Ising model on the tetragonal lattice of chains, with J₁, J₂, J₃′, Y and h

The infinite tetragonal lattice of chains consists of the integer points (x, y, z), with metric R² = 3x² + 3y² + z². Each site has a spin σ = ±1, and H = Σ J σᵢσⱼ + Σ Y σᵢσⱼσₖσₗ − Σ h σᵢ, counting each pair once, with couplings labelled by symmetry class. Y acts on every image of the rectangle (0,0,0), (1,0,0), (0,0,1), (1,0,1) (2 per site).

class | R² | example | pairs per site
1 | 1 | (0,0,0) to (0,0,1) | 1
2 | 3 | (0,0,0) to (1,0,0) | 2
3′ | 4 | (0,0,0) to (0,0,2), Δz = ±2 | 1

Bound the ground-state energy per site, E₀, for (J₁, J₂, J₃′, Y, h) = (−8, 3, 3, 3, 2), (−20, 20, 15, 5, 79) and (3, 1, −1, 1, 6).

With spatial averages M = ⟨σ⟩, C = ⟨σᵢσⱼ⟩ and U = ⟨σᵢσⱼσₖσₗ⟩, the energy per site is E = J₁C₁ + 2J₂C₂ + J₃′C₃′ + 2YU − hM. An inequality that holds in every state of a small cluster can be averaged over all the cluster's symmetry images. That makes it a linear constraint on these moments in any configuration, periodic or not. Below, a, b, c, … are the values on a cluster's sites, in order, and brackets give the classes of their pairs. Each step adds a constraint that the last optimum violates, and minimizes E again. The steps were picked from a wider search, with the final certificate known.

For (−8, 3, 3, 3, 2), E = −2M − 8C₁ + 6C₂ + 3C₃′ + 6U. Term by term, E ≥ −25 at the moments (M, C₁, C₂, C₃′, U) = (1, 1, −1, −1, −1).
On the pair a (0,0,0), b (0,0,2) [in class 3′], L₁ = ⟨(1−a)(1−b)⟩ = 1 − 2M + C₃′ ≥ 0. It was −2 at the last optimum; now linear programming gives E ≥ −23 at (0, 1, −1, −1, −1).
On the straight row a (0,0,0), b (0,0,1), c (0,0,2) [ab, bc in class 1; ac in 3′], ⟨(a−b+c)²⟩ = 3 − 4C₁ + 2C₃′ ≥ 1, as the sum is odd, so L₂ = 1 − 2C₁ + C₃′ ≥ 0. It was −2; now E ≥ −19 at (1, 1, −1, 1, −1).
On (0,0,0), (1,0,0) [in class 2], L₃ = ⟨(1−a)(1−b)⟩ = 1 − 2M + C₂ ≥ 0. It was −2; now E ≥ −17 at (0, 1, −1, 1, −1).
On the rectangle a (0,0,0), b (1,0,0), c (0,0,1), d (1,0,1), add these lines, whose means follow the arrows:
  ab + cd → 2C₂
  abcd → U
Over 2⁴ states the least sum is −1, so L₄ = 1 + 2C₂ + U ≥ 0. It was −2; now E ≥ −12 at (1/2, 1, 0, 1, −1).
On the sites of L₄, add:
  −(ac + bd) → −2C₁
  abcd → U
Over 2⁴ states the least sum is −1, so L₅ = 1 − 2C₁ + U ≥ 0. It was −2; now E ≥ −9 at (0, 0, 0, −1, −1).
The certificate is E + 9 = L₁ + 2L₂ + 3L₄ + 2L₅ + (1 + U), in which no term is negative. From above, a search of periodic cells suggests σ = −1 only where x + y − z ≡ 0, 1 mod 4 (4-site cell). Per cell 2 of 4, 4 of 8 and 4 of 4 pairs are antiparallel, which matches the optimum, so E₀ = −9.
Relative to the ordering energy (a uniformly random configuration’s energy minus this one’s), 9, the gap went 178%, 156%, 111%, 89%, 33%, 0, and dropping one constraint reopens it to 11% (L₁), 22% (L₂), 67% (L₄) or 33% (L₅). For general couplings the multipliers are h/2 on L₁, (2J₃′ − h)/2 on L₂, J₂ on L₄, (h − J₁ − 2J₃′)/2 on L₅ and (J₁ − 2J₂ + 2J₃′ + 4Y − h)/2 on (1 + U). Varying h alone, the proof holds for 0 ≤ h ≤ 4. Above 4 the structure is beaten by σ = −1 only where 3x + 3y + z ≡ 0, 1 mod 6 (6-site cell), with moments (1/3, 1/3, −1/3, −1/3, −1/3).

For (−20, 20, 15, 5, 79), E = −79M − 20C₁ + 40C₂ + 15C₃′ + 10U. With L₁ to L₅, E ≥ −164/3 at (1/3, 1/3, −1/3, −1/3, −1/3).
The certificate is E + 164/3 = (59/6)L₁ + (31/6)L₂ + (89/3)L₃ + (31/6)L₄ + (29/6)L₅. Take σ = −1 only where 3x + 3y + z ≡ 0, 1 mod 6 (6-site cell). Per cell 2 of 6, 8 of 12 and 4 of 6 pairs are antiparallel, which matches the optimum, so E₀ = −164/3.
Relative to the ordering energy, 164/3, dropping one constraint reopens the gap to 18% (L₁), 19% (L₂), 109% (L₃), 19% (L₄) or 8.8% (L₅). The simpler choice of σ = −1 only where 2x + 2y + z ≡ 0 mod 4 (4-site cell) has moments (1/2, 0, 0, 0, −1), so the certificate's nonzero term is L₂ = 1, and it lies (31/6)·1 = 31/6 above the lower bound.

For (3, 1, −1, 1, 6), E = −6M + 3C₁ + 2C₂ − C₃′ + 2U. With L₁ to L₅, E ≥ −10 at (1, −1, 1, 1, −1).
On (0,0,0), (0,0,1) [in class 1], L₆ = ⟨(1−a)(1−b)⟩ = 1 − 2M + C₁ ≥ 0. It was −2; now E ≥ −6 at (1/2, 0, 0, 1, −1).
The certificate is E + 6 = L₄ + 3L₆ + (1 − C₃′) + (1 + U). Take σ = −1 only at (0,0,0), with periods (0,0,2), (1,1,0), (1,−1,0) (4-site cell). Per cell 2 of 4, 4 of 8 and 0 of 4 pairs are antiparallel, which matches the optimum, so E₀ = −6.
Relative to the ordering energy, 6, the gap went 67%, 0, and dropping one constraint reopens it to 33% (L₄) or 67% (L₆). For general couplings the multipliers are (h − 2J₁)/2 on L₃, (2J₁ + 4J₂ − h)/4 on L₄, J₁ on L₆, −J₃′ on (1 − C₃′) and (8Y + h − 2J₁ − 4J₂)/4 on (1 + U). Varying h alone, the proof holds for 6 ≤ h ≤ 10.

The searches whose results were kept took 0.7 s.